A stack of five layers of electrons and holes

Fermions with the Coulomb interaction fill parallel planes, each with density 1/(πr_s²) and a neutralizing background in that plane, with no tunnelling. In Hartree units, we bound the ground-state energy per particle, ε, for d = 0.6, 0.8 and 2.

Layer | Height z | Charge | r_s | Flavours | Principal masses
1 | 0 | −1 | 1.5 | 2 | 1, 4
2 | d | 1 | 1.5 | 2 | 1, 9
3 | 3d | 1 | 1 | 6 | 1
4 | 5d | 1 | 2 | 2 | 0.5, 4.5
5 | 6d | −1 | 0.6 | 4 | 2, 8

Bounds on ε are rounded outwards (lower ones down, upper ones up). Gaps and the trial's gain come from the printed numbers.

A layer with ν flavours has kinetic energy at least t = 1/(ν m r_s²), and its Fermi sea has the exchange energy −8/(3π√ν r_s), with m the masses' geometric mean and exchange reduced by the ellipse. From above, each layer is independently a sea, a polarized sea or a crystal (a polarized determinant of Gaussians on a triangular lattice). Let x be its share of the particles.

Layer | Share x | t | Exchange | Best state | Kinetic | Potential
1 | 16/177 | 0.1111 | −0.388 | polarized | 0.2222 | −0.5493
2 | 16/177 | 0.0741 | −0.372 | polarized | 0.1481 | −0.5259
3 | 36/177 | 0.1667 | −0.347 | sea | 0.1667 | −0.3465
4 | 9/177 | 0.0833 | −0.279 | polarized | 0.1667 | −0.3945
5 | 100/177 | 0.1736 | −0.687 | polarized | 0.6944 | −1.3734
So Σxt = 0.1530 and ε ≤ −0.495.

From below (Onsager, Lieb–Narnhofer), smear each charge of layer i, and its background, over a ball of radius Rᵢ, and let zᵢⱼ be the layers' distances. By Newton's theorem that can only lower repulsion, and leaves attraction alone if Rᵢ + Rⱼ ≤ zᵢⱼ. The smeared energy is positive, once the self-energies 3x/(5R) are added. A sheet's potential is −2πn|z|, so unsmearing the backgrounds costs xᵢ⟨|zᵢⱼ + h − h′| − zᵢⱼ⟩/r_s,j² for each ordered pair of layers, h and h′ being heights in their balls. Within a layer that's 18xR/(35r_s²). For hollow shells 3/5 and 18/35 become 1/2 and 2/3.

d = 0.6 | 1 | 2 | 3 | 4 | 5
R | 0.3 | 0.3 | 1.079 | 0.171 | 0.429
R/r_s | 0.20 | 0.20 | 1.1 | 0.086 | 0.72
self-energy | 0.1808 | 0.1808 | 0.1131 | 0.1784 | 0.7902
own background | 0.0062 | 0.0062 | 0.1129 | 0.0011 | 0.3462
Opposite charges about touch for 1–2 (0.3 + 0.3 ≤ 0.6) and 4–5 (0.171 + 0.429 ≤ 0.6). The overlaps 2–3 and 3–4 together cost less than 0.0001. So ε ≥ 0.1530 − 1.4433 − 0.4726 − 0.0001, which certifies −1.763.

d = 0.8 | 1 | 2 | 3 | 4 | 5
R | 0.4 | 0.4 | 1.08 | 0.27 | 0.53
R/r_s | 0.27 | 0.27 | 1.1 | 0.14 | 0.88
self-energy | 0.1356 | 0.1356 | 0.1130 | 0.1130 | 0.6396
own background | 0.0083 | 0.0083 | 0.1130 | 0.0018 | 0.4278
Opposite charges about touch for 1–2 (0.4 + 0.4 ≤ 0.8) and 4–5 (0.27 + 0.53 ≤ 0.8). No two layers' balls overlap. So ε ≥ 0.1530 − 1.1368 − 0.5592, which certifies −1.543.

d = 2 | 1 | 2 | 3 | 4 | 5
R | 1 | 1 | 1.08 | 1.36 | 0.64
R/r_s | 0.67 | 0.67 | 1.1 | 0.68 | 1.1
self-energy | 0.0542 | 0.0542 | 0.1130 | 0.0224 | 0.5297
own background | 0.0207 | 0.0207 | 0.1130 | 0.0089 | 0.5165
Opposite charges about touch for 1–2 (1 + 1 ≤ 2) and 4–5 (1.36 + 0.64 ≤ 2). No two layers' balls overlap. So ε ≥ 0.1530 − 0.7735 − 0.6798, which certifies −1.301.

ε ≥ | d = 0.6 | d = 0.8 | d = 2
equal shells | −1.887 (R = 0.3) | −1.595 (R = 0.4) | −1.425 (R = 0.63)
unequal shells | −1.653 | −1.502 | −1.343
unequal balls | −1.763 | −1.543 | −1.301
best gap/0.648, the trial's gain over Σxt | 179% | 155% | 124%